Completing the square for H₄³⁺ as a trapezoid

Nuclei 1,2 (charge 1) are at height z = 0, 0.5 from the z axis, at azimuths 0° and 180°; nuclei 3,4 (charge 1) are at height z = 1, 1 from the z axis, at azimuths 0° and 180°. They are held fixed. An electron in ℝ³, at distances r₁, …, r₄ from them, has H = −½Δ − 1/r₁ − 1/r₂ − 1/r₃ − 1/r₄ in atomic units. We bound its ground energy E from below by an inequality that holds point by point.

Bounds are rounded outwards (lower ones down, upper ones up), and the proved floor on W also leaves a small margin. Gaps, and the percentages of them closed, come from the printed numbers.

For any real vector field F, ‖∇ψ + Fψ‖² ≥ 0 shows that E is at least the infimum of W = V + ½div F − ½|F|², V being H's potential. With unit vectors uᵢ pointing away from the nuclei, div uᵢ = 2/rᵢ. So F = u₁ + u₂ + u₃ + u₄ cancels V exactly, but reaches |F| = 4 far away and proves only E ≥ −8.

The point group C₂v makes the sites within {1,2} and {3,4} equivalent. The distances are
site | to 1 | to 2 | to 3 | to 4
1 | 0 | 1 | 1.12 | 1.80
3 | 1.12 | 1.80 | 0 | 2

Keep those cusps but let F = Σ fᵢuᵢ weaken with tᵢ = rᵢ/(rᵢ + 1.2). Then V + ½div F = Σ [(fᵢ − Zᵢ)/rᵢ + ½uᵢ·∇fᵢ], Zᵢ being the charges. Tuning the coefficients, and then searching among round ones nearby, gives
f₁ = 1 − 1.5t₁ − 1.8t₁² + 1.4t₁t₂ + 2.2t₁t₃ − 0.2t₁t₄,
f₃ = 1 − 1.3t₃ − 1.6t₃² + 0.6t₃t₁ + 0.4t₃t₂ + t₃t₄,
and the others by symmetry. Far away every t is 1, so Σ fᵢ = 2×1.1 + 2×0.1 = 2.4 and W = −2.88. At some nearer points, in floating point, with W from the two rounded columns before it:
point | all tᵢ | all fᵢ | V + ½div F | ½F² | W
centroid | 0.37 0.37 0.48 0.48 | 0.75 0.75 0.41 0.41 | −2.680 | 0.236 | −2.916
midway 1–2 | 0.29 0.29 0.54 0.54 | 0.84 0.84 0.28 0.28 | −2.528 | 0.079 | −2.607
midway 1–3 | 0.32 0.53 0.32 0.60 | 0.76 0.61 0.74 0.09 | −2.464 | 0.241 | −2.705
midway 1–4 | 0.43 0.32 0.53 0.43 | 0.68 0.80 0.30 0.53 | −2.669 | 0.237 | −2.906
midway 3–4 | 0.48 0.48 0.45 0.45 | 0.62 0.62 0.50 0.50 | −2.372 | 0.619 | −2.991
At a nucleus W stays finite, but can depend on the direction of approach: −2.65 ± 0.26 at 1 and −2.77 ± 0.24 at 3. The lowest value that a search finds is −3.140, at the distances 1.4, 2.0, 0.27, 2.1 from the nuclei. Points prove nothing between them, so interval arithmetic covers space, up to symmetry, with about 30000 boxes, and proves W ≥ −3.15 in all of them and beyond. Hence E ≥ −3.15.

W is concave in the coefficients, so tuning them is a convex problem. The proved floors below come from unrounded coefficients, tuned with a penalty on their size and a margin far away to spare boxes; the last column is the optimum without those, on sample points and uncertified. If ten million boxes give no proof, the penalty is raised, and the table counts only the last try. Gaps are measured from the top of −2.9582 ≤ E ≤ −2.9566, which 15 Sturmian shells give in 0.9 s.
terms in fᵢ | coefficients | E ≥ | gap/(−E) | boxes | time | optimum
tᵢ | 2 | −4.8 | 62% | 2000 | 0.1 s | −4.78
up to tᵢ² | 4 | −3.91 | 32% | 7000 | 0.2 s | −3.87
up to tᵢ⁴ | 8 | −3.51 | 19% | 20000 | 0.3 s | −3.49
up to tᵢ², tᵢtⱼ | 10 | −3.11 | 5.2% | 100000 | 0.7 s | −3.09
up to tᵢ³, tᵢtⱼ | 12 | −3.004 | 1.6% | 1000000 | 3.0 s | −3.002
up to tᵢ⁴, tᵢtⱼ, tᵢ²tⱼ, tᵢtⱼ² | 26 | −2.976 | 0.66% | 3000000 | 8.0 s | −2.974

From the optimum −3.87, two more powers of tᵢ close 42% of the gap, and the products tᵢtⱼ instead close 85%. Leaving out one product and its symmetric partners lowers the optimum −3.09 to −3.18 for t₁t₃ (1.12 apart), −3.12 for t₁t₄ (1.80 apart) and −3.12 for t₃t₄ (2 apart), but widens the fourth row's optimal gap by under a fifth for t₁t₂ (1 apart).